The transverse-field Ising model on a 6-site fragment of the face-centred cubic lattice, at Γ = 1

With Pauli matrices on 6 sites, H = C − Γ Σ Xᵢ and C = Σ J ZᵢZⱼ over 9 bonds:
J = −1 on 1–2, 1–4, 1–5, 2–3, 2–5, 2–6, 3–5, 3–6, 5–6
Bound the lowest energy E₀.

Bounds are rounded outwards (lower ones down, upper ones up), and the values g(b) are rounded down before they are summed. Errors come from the printed bounds.

C is least, −9, in 2 configurations, such as all up. So −9 − 6×1 = −15 ≤ E₀ ≤ −9. Give each site half of its bonds' energy, of size at most ½Σ|J|. Xᵢ anticommutes with that, so E₀ ≥ −√(1² + 0.5²) − 3×√(1² + 1.5²) − 2×√(1² + 2²) ≥ −10.999.

No off-diagonal element is positive, so E₀ ≥ min Hψ/ψ over configurations, for any ψ > 0 (Barta). Take ψ = r^(C/2) with r = 0.62. If flipping site i raises C by 2bᵢ, then Hψ/ψ = Σ g(bᵢ) with g(b) = −b/2 − 0.62ᵇ, which is at least −2.148 at b = 4, −1.739 at 3, −1.385 at 2, −1.12 at 1, −1 at 0, −1.113 at −1, −1.602 at −2, −2.696 at −3, −4.768 at −4. The worst configuration at each value of C:
C | configurations | down spins of the worst | Hψ/ψ
−9 | 2 | {} | 2g(4) + 3g(3) + g(1) ≥ −10.633
−7 | 2 | {4} | 2g(4) + 2g(3) + g(1) + g(−1) ≥ −10.007
−5 | 2 | {1,4} | 2g(3) + 2g(2) + g(1) + g(−1) ≥ −8.481
−3 | 6 | {1} | 2g(3) + 2g(2) + g(−1) + g(−3) ≥ −10.057
−1 | 14 | {2} | g(2) + 4g(1) + g(−4) ≥ −10.633
1 | 22 | {2,4} | g(2) + 2g(1) + 2g(−1) + g(−4) ≥ −10.619
3 | 14 | {1,3} | g(1) + 2g(0) + g(−1) + 2g(−3) ≥ −9.625
5 | 2 | {2,4,5} | 3g(−1) + 2g(−2) + g(−3) ≥ −9.239
So Barta's bound is E₀ ≥ −10.633.

The eigenvector certifies −10.22150 ≤ E₀ ≤ −10.22149. It has mean X ≈ 0.41, and weight ≈ 0.72 on the 2 minima of C. Optimized Barta and Rayleigh bounds, with sizes counted after symmetry, and errors from that upper end relative to the 1.22149 that it gains below −9:
  log ψ ∝ C (1 parameter): −10.631 (34%) and −10.095 (10%)
  a weight per bond (5 parameters): −10.492 (22%) and −10.111 (9.0%)
  + ZᵢZⱼ at distance 2 (7 parameters): −10.354 (11%) and −10.186 (2.9%)
  + all ZᵢZⱼ (8 parameters): −10.327 (8.6%) and −10.192 (2.4%)
  + any function of each bᵢ (12 parameters): −10.247 (2.1%) and −10.2186 (0.24%)
Minimizing ⟨H⟩ subject only to ⟨O†O⟩ ≥ 0 needs no enumeration. It gives −10.404 (15%; 28 moments) with O spanned by 1 and single Paulis, −10.404 (15%; 49 moments) with bond ZZ too and −10.2273 (0.48%; 179 moments) with all bond strings.

The two simple lower bounds at other fields, each retuned:
Γ | anticommutation ≥ | r | Barta ≥ | E₀ ≤
0.25 | −9.16 | 0.43 | −9.19 | −9.07
3 | −20.32 | 0.8336 | −19.62 | −19.04
10 | −60.75 | 0.9496 | −60.45 | −60.24